Anticommuting sets for an Ising–XXZ model on a triangle with a tail

Each site has a spin ½ with Pauli matrices X, Y, Z, and a string is a product of these. Enclose the lowest eigenvalue E₀ of
  (a) H = Z₁Z₂ + 3Z₁Z₃ + 3Z₂Z₃ + Z₃Z₄ + X₂X₃ + Y₂Y₃
  (b) H = 2Z₁Z₂ + 2Z₁Z₃ + 2Z₂Z₃ + Z₃Z₄ + X₁X₂ + Y₁Y₂ + 2X₃X₄ + 2Y₃Y₄
  (c) H = −Z₁Z₂ − Z₁Z₃ − Z₂Z₃ − Z₃Z₄ + X₁X₃ + Y₁Y₃

Bounds are rounded outwards (lower ones down, upper ones up). Percentages come from the rounded numbers as printed.

(a) Giving each term its own lowest eigenvalue, E₀ ≥ −10. These terms anticommute:
  Z₁Z₂ with X₂X₃, Y₂Y₃
  Z₁Z₃ with X₂X₃, Y₂Y₃
  Z₃Z₄ with X₂X₃, Y₂Y₃
A sum Σ aP of mutually anticommuting strings squares to Σ a², so it is at least −√(Σ a²). Splitting the terms into such groups,
  X₂X₃ + 3Z₁Z₃ ≥ −√(1 + 9) = −√10
  Y₂Y₃ + Z₃Z₄ ≥ −√(1 + 1) = −√2
  Z₁Z₂ + 3Z₂Z₃ ≥ −4 (term by term)
and E₀ ≥ −4 − √2 − √10 ≥ −8.5765.

Putting a = ⟨P⟩ gives Σ⟨P⟩² ≤ 1 on any such set. These inequalities can be added with weights, even where the sets overlap. The weighted sets
  2 × {Z₁Z₂, X₂X₃}
  3 × {Z₁Z₃, X₂X₃}
  6 × {Z₂Z₃}
  3 × {Z₁Z₃, Y₂Y₃}
  2 × {Z₃Z₄, Y₂Y₃}
add up to 2⟨Z₁Z₂⟩² + 6⟨Z₁Z₃⟩² + 6⟨Z₂Z₃⟩² + 2⟨Z₃Z₄⟩² + 5⟨X₂X₃⟩² + 5⟨Y₂Y₃⟩² ≤ 16. By Cauchy–Schwarz, with each squared coupling divided by its coefficient in that sum,
  ⟨H⟩² ≤ 16·(1/2 + 9/6 + 9/6 + 1/2 + 1/5 + 1/5) = 352/5,
so E₀ ≥ −8.3905.

For an upper bound, take these blocks side by side (unnormalized, with Z = 1 on ↑):
  3|↑↑↓⟩ − |↑↓↑⟩ on sites 1, 2 and 3, with ⟨Z₃⟩ = ⟨Z₁Z₃⟩ = −4/5, ⟨Z₁Z₂⟩ = 4/5, ⟨X₂X₃⟩ = ⟨Y₂Y₃⟩ = −3/5, ⟨Z₂Z₃⟩ = −1
  |↑⟩ on site 4, with ⟨Z₄⟩ = 1
A term's mean is the product of its parts' means in the blocks. This gives ⟨H⟩ = 4/5 + 3·(−4/5) + 3·(−1) − 4/5 − 3/5 − 3/5 = −33/5 = −6.6.

Hence −8.3905 ≤ E₀ ≤ −6.6, a gap of 27% of the trial energy's depth below the spectrum's mean (at 0). Numerically (uncertified) E₀ ≈ −6.6056, so the lower bound has over 99% of the slack.

(b) Term by term, E₀ ≥ −13. These terms anticommute:
  Z₁Z₃ with X₁X₂, Y₁Y₂, X₃X₄, Y₃Y₄
  Z₂Z₃ with X₁X₂, Y₁Y₂, X₃X₄, Y₃Y₄
Grouping the terms,
  2Z₁Z₃ + 2X₃X₄ ≥ −√(4 + 4) = −2√2
  2Z₂Z₃ + 2Y₃Y₄ ≥ −√(4 + 4) = −2√2
  X₁X₂ + 2Z₁Z₂ + Y₁Y₂ + Z₃Z₄ ≥ −5 (term by term)
and E₀ ≥ −5 − 4√2 ≥ −10.6569.

The weighted sets
  5 × {Z₁Z₂}
  3 × {Z₁Z₃, X₁X₂}
  3 × {Z₁Z₃, Y₁Y₂}
  6 × {Z₂Z₃, X₃X₄}
  3 × {Z₃Z₄}
  3 × {Z₁Z₃, Y₃Y₄}
  3 × {Z₂Z₃, Y₃Y₄}
add up to 5⟨Z₁Z₂⟩² + 9⟨Z₁Z₃⟩² + 9⟨Z₂Z₃⟩² + 3⟨Z₃Z₄⟩² + 3⟨X₁X₂⟩² + 3⟨Y₁Y₂⟩² + 6⟨X₃X₄⟩² + 6⟨Y₃Y₄⟩² ≤ 26. By Cauchy–Schwarz,
  ⟨H⟩² ≤ 26·(4/5 + 4/9 + 4/9 + 1/3 + 1/3 + 1/3 + 4/6 + 4/6) = 4706/45,
so E₀ ≥ −10.2264.

For an upper bound, take the state with Z₁Z₂ = Y₁Y₂ = X₃X₄ = Y₃Y₄ = −1. Only products of the fixed strings have nonzero means, so ⟨Z₁Z₃⟩ = ⟨Z₂Z₃⟩ = 0, ⟨Z₃Z₄⟩ = ⟨X₁X₂⟩ = −1. This gives ⟨H⟩ = 2·(−1) − 1 − 1 − 1 + 2·(−1) + 2·(−1) = −9.

Hence −10.2264 ≤ E₀ ≤ −9, a gap of 14% of the trial energy's depth below the spectrum's mean (at 0). Numerically E₀ ≈ −9.0000, so the lower bound has all of the slack. In the numerical ground state the sets have Σ⟨P⟩² ≈ 1.00, 1.00, 1.00, 1.00, 1.00, 1.00, 1.00. Equality in the bound would need, among other things, ⟨Z₁Z₃⟩ ≈ −0.56, ⟨Z₂Z₃⟩ ≈ −0.56 and ⟨Z₁Z₂⟩ ≈ −1.02, where that state has 0.00, 0.00 and −1.00.

(c) Term by term, E₀ ≥ −6. These terms anticommute:
  Z₁Z₂ with X₁X₃, Y₁Y₃
  Z₂Z₃ with X₁X₃, Y₁Y₃
  Z₃Z₄ with X₁X₃, Y₁Y₃
Grouping the terms,
  X₁X₃ − Z₂Z₃ ≥ −√(1 + 1) = −√2
  Y₁Y₃ − Z₃Z₄ ≥ −√(1 + 1) = −√2
  −Z₁Z₂ − Z₁Z₃ ≥ −2 (term by term)
and E₀ ≥ −2 − 2√2 ≥ −4.8285.

The weighted sets
  6 × {Z₁Z₂, X₁X₃}
  5 × {Z₁Z₃}
  3 × {Z₂Z₃, X₁X₃}
  3 × {Z₂Z₃, Y₁Y₃}
  6 × {Z₃Z₄, Y₁Y₃}
add up to 6⟨Z₁Z₂⟩² + 5⟨Z₁Z₃⟩² + 6⟨Z₂Z₃⟩² + 6⟨Z₃Z₄⟩² + 9⟨X₁X₃⟩² + 9⟨Y₁Y₃⟩² ≤ 23. By Cauchy–Schwarz,
  ⟨H⟩² ≤ 23·(1/6 + 1/5 + 1/6 + 1/6 + 1/9 + 1/9) = 1909/90,
so E₀ ≥ −4.6056.

For an upper bound, take the uniform mixture with Z₁Z₂ = Z₁Z₃ = Z₃Z₄ = 1. Then ⟨Z₂Z₃⟩ = 1, ⟨X₁X₃⟩ = ⟨Y₁Y₃⟩ = 0. This gives ⟨H⟩ = −1 − 1 − 1 − 1 = −4.

Hence −4.6056 ≤ E₀ ≤ −4, a gap of 15% of the trial energy's depth below the spectrum's mean (at 0). Numerically E₀ ≈ −4.0000, so the lower bound has all of the slack.